Bounds from closed walks for the mass-imbalanced Hubbard model on a chain with four-rings and six sites per cell at n = 1

Spin-½ electrons move on an infinite one-dimensional lattice with sites A, B, C, D, E and F in each cell. Each cell's bonds, with the far end's cell offset in brackets, are of three types:
  α: A–C, B–D, with t↑ = 1, t↓ = 0.6
  β: B–C, C–B(1), with t↑ = 1, t↓ = 0.6
  γ: B–E, C–F, B–E(1), F–C(1), with t↑ = 2, t↓ = 1.2
Coordination numbers are 1 for A and D, 5 for B and C, and 2 for E and F.

  H = Σ_bonds [−t↑ T↑_ij − t↓ T↓_ij] + Σ_sites U d_i,

with T↑_ij = c†_i↑ c_j↑ + h.c., T↓_ij = c†_i↓ c_j↓ + h.c., n_i = n_i↑ + n_i↓ and d_i = n_i↑ n_i↓. Here U = 5. There is n = 1 electron per site, with any magnetization, and e is the ground-state energy per site. What do closed walks prove about e and ⟨d⟩?

Bounds are rounded outwards (lower ones down, upper ones up). Gaps come from the printed bounds, as does the percentage after “at least”, which is rounded down.

The Langer–Mattis bound. The lattice is bipartite, with A, B and F on one side and C, D and E on the other, so averaging over particle–hole conjugation makes every ⟨n_iσ⟩ = ½. Then b_iσ = (2n_i,−σ − 1)c_iσ has {b, b†} = 1 and ⟨{c, b†}⟩ = 0, so c and b obey Pauli's principle as two orbitals would. Since d = (c†b + b†c)/4 + n_σ/2, H is quadratic in them apart from U/4 per site, and a level ε of the spin-up hopping matrix gives the block [[ε, 25/32], [25/32, 0]] for spin up and 0.6 times that for spin down, with U shared in the ratio of the hoppings. Filling the negative levels gives
  e ≥ 1.25 − avg √(0.64ε² + 1.5625),
where avg is the mean over that matrix's spectrum. The Fermi sea of the mean hopping in a staggered magnetic field ±Δ has ⟨d_i⟩ = ¼ − m_i², m_i being its staggered shift of ⟨n_i↑⟩. With |U|m² ≥ 2Δm − Δ²/|U|,
  e ≤ 1.25 + Δ²/5 − avg √(0.64ε² + Δ²).

At wave number k the levels solve ε⁶ − (20 + 18 cos k)ε⁴ + (113 + 144 cos k + 32 cos 2k)ε² = 0. Let w count the walks of j steps to each site, weighted by the product of their t. Then Σw², averaged over the start, is M_2j = avg ε^2j.
  From A (and likewise D), by j:
    1: 1 on C. Σw² = 1.
    2: 2 on F(−1), F; 1 on A, B, B(1). Σw² = 11.
    3: 11 on C; 5 on C(−1), C(1); 4 on E(1); 2 on E, E(2); 1 on D, D(1). Σw² = 197.
    4: 32 on F(−1), F; 29 on B, B(1); 11 on A; 10 on F(−2), F(1); 9 on B(−1), B(2); 5 on A(−1), A(1). Σw² = 4263.
    5: 197 on C; 127 on C(−1), C(1); 116 on E(1); 76 on E, E(2); 29 on C(−2), D, D(1), C(2); 18 on E(−1), E(3); 9 on D(−1), D(2). Σw² = 100249.
    6: 737 on B, B(1); 648 on F(−1), F; 353 on B(−1), B(2); 312 on F(−2), F(1); 197 on A; 127 on A(−1), A(1); 65 on B(−2), B(3); 58 on F(−3), F(2); 29 on A(−2), A(2). Σw² = 2457979.
  From B (and likewise C), by j:
    1: 2 on E, E(1); 1 on C(−1), C, D. Σw² = 11.
    2: 11 on B; 5 on B(−1), B(1); 4 on F(−1); 2 on F(−2), F; 1 on A(−1), A. Σw² = 197.
    3: 32 on E, E(1); 29 on C(−1), C; 11 on D; 10 on E(−1), E(2); 9 on C(−2), C(1); 5 on D(−1), D(1). Σw² = 4263.
    4: 197 on B; 127 on B(−1), B(1); 116 on F(−1); 76 on F(−2), F; 29 on B(−2), A(−1), A, B(2); 18 on F(−3), F(1); 9 on A(−2), A(1). Σw² = 100249.
    5: 737 on C(−1), C; 648 on E, E(1); 353 on C(−2), C(1); 312 on E(−1), E(2); 197 on D; 127 on D(−1), D(1); 65 on C(−3), C(2); 58 on E(−2), E(3); 29 on D(−2), D(2). Σw² = 2457979.
  From E (and likewise F), by j:
    1: 2 on B(−1), B. Σw² = 8.
    2: 8 on E; 4 on C(−1), E(−1), E(1); 2 on C(−2), D(−1), C, D. Σw² = 128.
    3: 32 on B(−1), B; 12 on F(−2), F(−1); 10 on B(−2), B(1); 4 on F(−3), A(−1), F; 2 on A(−2), A. Σw² = 2592.
    4: 128 on E; 116 on C(−1); 84 on E(−1), E(1); 76 on C(−2), C; 32 on D(−1), D; 20 on E(−2), E(2); 18 on C(−3), C(1); 10 on D(−2), D(1). Σw² = 59200.
    5: 648 on B(−1), B; 384 on F(−2), F(−1); 312 on B(−2), B(1); 188 on F(−3), F; 116 on A(−1); 76 on A(−2), A; 58 on B(−3), B(2); 36 on F(−4), F(1); 18 on A(−3), A(1). Σw² = 1435072.
Carried on to j = 6, this gives M_2 = (2 × 1 + 2 × 11 + 2 × 8)/6 = 20/3, M_4 = (2 × 11 + 2 × 197 + 2 × 128)/6 = 112, M_6 = (2 × 197 + 2 × 4263 + 2 × 2592)/6 = 7052/3, M_8 = (2 × 4263 + 2 × 100249 + 2 × 59200)/6 = 163712/3, M_10 = 1331100 and M_12 = 33349648.

In x = ε², the square root has negative even derivatives and positive odd ones. So Gauss's quadrature overestimates its mean, and Radau's, with an extra node at x = 0, underestimates it.
  One Gauss node, at M_2: e ≥ 1.25 − √(0.64 × 20/3 + 1.5625) ≥ −1.1644.
  One Radau node, at M_4/M_2 = 16.8 with weight M_2²/M_4 = 25/63, and Δ = 2: 1.25 + 0.8 − (38/63) × 2 − (25/63)√(0.64 × 16.8 + 4) gives e ≤ −0.6804.
More nodes are zeros of the orthogonal polynomials P_(j+1) = εP_j − a_j P_(j−1), with a_j = 20/3, 152/15, 5277/760, ≈8.4044, ≈4.4348, ≈8.5342. Numbers marked ≈ are rounded from exact fractions, which the later steps use. An equation with ≈ has rounded coefficients, and the nodes solve the exact one. Each sum is of weight × square root, and its bound is certified from unrounded values.
  Gauss, to M_6: 152x² − 3609x + 7036 = 0 at 2.14299 and 21.60043; 0.76751 × 1.71290 + 0.23249 × 3.92260 ≈ 2.22663, so e ≥ −0.9767.
  Radau, to M_8, Δ = 2: 1759x² − 56548x + 329783 = 0 at 7.65445 and 24.49336; 0.45425 × 2.00000 + 0.39792 × 2.98309 + 0.14783 × 4.43574 ≈ 2.75127, so e ≤ −0.7012.
  Gauss, to M_10: x³ − 36.583x² + 292.78x − 205.29 ≈ 0 at 0.77453, 10.45367 and 25.35445; 0.58142 × 1.43464 + 0.29506 × 2.87278 + 0.12352 × 4.21774 ≈ 2.20275, so e ≥ −0.9528.
  Radau, to M_12, Δ = 2: x³ − 45.117x² + 567.14x − 1805.3 ≈ 0 at 4.85934, 14.32749 and 25.92999; 0.40260 × 2.00000 + 0.32862 × 2.66645 + 0.16374 × 3.62899 + 0.10504 × 4.53819 ≈ 2.75235, so e ≤ −0.7023.
Walks of 16 steps give −0.9496 ≤ e ≤ −0.7024, and of 24 or 32 steps give −0.9488 ≤ e ≤ −0.7025, in <0.1 s. By Radau's rule the lower formula is at most −0.9487.

Anderson's bound instead spreads one cell of H − μN over equivalent terms of an operator h on the sites C0 B1 C1 D1 E1 E2, numbered from 1, and takes its lowest level over all particle numbers. Sites are named by position, so B1 is site B of cell 1. The best weights, at μ = 2.5, round to
  h = −1.2 T↓_24 − 1.2(T↓_12 + T↓_23)/2 − 4.8(T↓_25 + T↓_26)/2 − 2 T↑_24 − 2(T↑_12 + T↑_23)/2 − 8(T↑_25 + T↑_26)/2 + 10 d_4 + 10 d_2 + 10(d_5 + d_6)/2 − 5 n_4 − 5 n_2 − 5(n_5 + n_6)/2.
With 0, 1, 2, … electrons the lowest levels are about 0.00, −10.15, −15.68, −19.58, −21.09, −21.138, −21.138, −21.138, −21.09, −19.58, −15.68, −10.15, 0.00. The proved minimum gives e ≥ [−21.1383 + 2.5 × 6]/6 ≥ −1.0231.
Below, U varies, and the best bounds' gap is relative to |upper bound|.
U | Langer–Mattis | cluster | upper bound | gap
1.25 | −1.3469 | −1.4597 | −1.2676 | 6.3%
2.5 | −1.1876 | −1.2953 | −1.0328 | 15%
5 | −0.9488 | −1.0231 | −0.7025 | 35%
10 | −0.6570 | −0.6693 | −0.4020 | 63%
20 | −0.3899 | −0.3674 | −0.2099 | 75%
The cluster is better at U = 20. At large U the two formulas tend to −(128/15)/|U| and −(64/15)/|U|.

At U = 5, a matrix-product state of bond dimension 100 improves the upper bound to −0.8152, so at least 45% of the gap between the two 32-step bounds lies on the upper side. Thus −0.9488 ≤ e ≤ −0.8152. The lower bound comes from walks of 32 steps, by a separate certificate that is not shown. Since e is concave in U with slope ⟨d⟩, the chord to U = 10 gives ⟨d⟩ ≥ (−0.6570 + 0.8152)/5 ≥ 0.031, and that to U = 1.25 gives ⟨d⟩ ≤ (−0.8152 + 1.3469)/3.75 ≤ 0.142. Uncertified, the lower formula's slope is 0.079, and the best trial state has 0.095.